Ground-state bootstrap of two planar rotors with chiral coupling

The angles φⱼ have period 2π, and nⱼ = −i ∂/∂φⱼ has no cut-off. H = n₁² + 2n₂² + V, with
  V = −4 cos φ₁ − 4 cos φ₂ − 6 cos 2φ₁ + 3 sin(φ₁ − φ₂) − 6 cos 2φ₂.
Bound the ground energy E₀ on both sides.

Bounds are rounded outwards (lower ones down, upper ones up). Gaps and growth factors come from the printed numbers.

For an angle θ, write i[H, θ] = 2κm with [θ, m] = i, and V′ = i[m, V]. The stationarity of m sin tθ is the recursion 2κt⟨m cos tθ m⟩ = ⟨V′ sin tθ⟩ − ½κt³⟨cos tθ⟩. For instance, at t = 1:
  θ = 2φ₁: κ = 4, m = 0.5n₁, V′ = 2 sin φ₁ + 6 sin 2φ₁ + 1.5 cos(φ₁ − φ₂)
    ⟨m cos θ m⟩ = (12 + 4⟨cos φ₁⟩ − 8⟨cos 2φ₁⟩ + 3⟨sin(φ₁ + φ₂)⟩ − 4⟨cos 3φ₁⟩ − 12⟨cos 4φ₁⟩ + 3⟨sin(3φ₁ − φ₂)⟩)/32
  θ = φ₁: κ = 1, m = n₁, V′ = 4 sin φ₁ + 12 sin 2φ₁ + 3 cos(φ₁ − φ₂)
    ⟨m cos θ m⟩ = 1 + 2.75⟨cos φ₁⟩ + 0.75⟨sin φ₂⟩ − ⟨cos 2φ₁⟩ − 3⟨cos 3φ₁⟩ + 0.75⟨sin(2φ₁ − φ₂)⟩
  θ = φ₁ − φ₂: κ = 3, m = (n₁ − 2n₂)/3, V′ = (4 sin φ₁ − 8 sin φ₂ + 12 sin 2φ₁ + 9 cos(φ₁ − φ₂) − 24 sin 2φ₂)/3
    ⟨m cos θ m⟩ = (8⟨cos φ₁⟩ + 4⟨cos φ₂⟩ + 36⟨cos(φ₁ + φ₂)⟩ − 9⟨cos(φ₁ − φ₂)⟩ − 4⟨cos(2φ₁ − φ₂)⟩ − 8⟨cos(φ₁ − 2φ₂)⟩ − 12⟨cos(3φ₁ − φ₂)⟩ + 9⟨sin(2φ₁ − 2φ₂)⟩ − 24⟨cos(φ₁ − 3φ₂)⟩)/36

For a real periodic F, H is the local energy ε = (H exp F)/exp F plus a positive form in the operators ∂ⱼ − ∂ⱼF. Take
  F = 3 cos φ₁ + 1.9 cos φ₂ − 0.3 sin(φ₁ − φ₂) + 0.1 cos 2φ₂
  ∂₁F = −3 sin φ₁ − 0.3 cos(φ₁ − φ₂)
  ∂₂F = −1.9 sin φ₂ + 0.3 cos(φ₁ − φ₂) − 0.2 sin 2φ₂
  ε = −8.285 − cos φ₁ + 1.14 sin φ₁ − 0.96 cos φ₂ − 0.9 sin φ₂ − 1.5 cos 2φ₁ + 0.12 sin(φ₁ + φ₂) + 2.1 sin(φ₁ − φ₂) − 1.59 cos 2φ₂ − 0.9 sin(2φ₁ − φ₂) − 1.14 sin(φ₁ − 2φ₂) + 0.76 cos 3φ₂ − 0.135 cos(2φ₁ − 2φ₂) − 0.12 sin(φ₁ − 3φ₂) + 0.04 cos 4φ₂
A sum of squares proves ε ≥ −12.89, so E₀ ≥ −12.89.

At level L, an operator O combines products of up to L of V's exponentials, and of up to L − 1 with one nⱼ. Every state has ⟨O†O⟩ ≥ 0, and the ground state is stationary and has ⟨O†[H, O]⟩ ≥ 0 too. The least and greatest ⟨H⟩ that they allow bound E₀, by exactly checked semidefinite duals. The gap is from the lower bound to the best trial energy, relative to the zero-point energy, E₀ − min V ≈ 8.31.

L | operators | lower, from ⟨O†O⟩ alone | lower | upper | gap | seconds
1 | 13 | −12.14 | −12.072 | none | 0.0078 | 0.1
2 | 59 | −12.00771 | −12.007434 | −0.08 | 8.8×10⁻⁶ | 13

Trial states give E₀ ≤ −12.0038 (a product state) and E₀ ≤ −12.007361 (all |nⱼ| ≤ 15). With constraints left out at level 2:

restriction | lower | distance from the best trial energy grows by
no new operator uses φ₁ | −12.007450 | ×1.2
no new operator uses 2φ₂ | −12.0136 | ×85
no new operator uses φ₂ | −12.00765 | ×4.0

The constraints bound other means too. The last two columns are uncertified.

mean of | certified at level 2, with ⟨H⟩ ≤ the trial energy | an optimum of ⟨O†O⟩ ≥ 0 at level 1 | product state
sin(φ₁ − φ₂) | [−0.20467, −0.20454] | −0.21 | −0.20
cos 2φ₁ | [0.71752, 0.71757] | 0.72 | 0.72
cos 2φ₂ | [0.60612, 0.60625] | 0.66 | 0.61
cos φ₁ | [0.91960, 0.91968] | 0.92 | 0.92

Second-order perturbation theory gives −20.25, which is provably too low. The harmonic approximation min V + ½Σω, with min V ≈ −20.318 and ω ≈ 7.49, 10.60, gives −11.273, which is provably too high.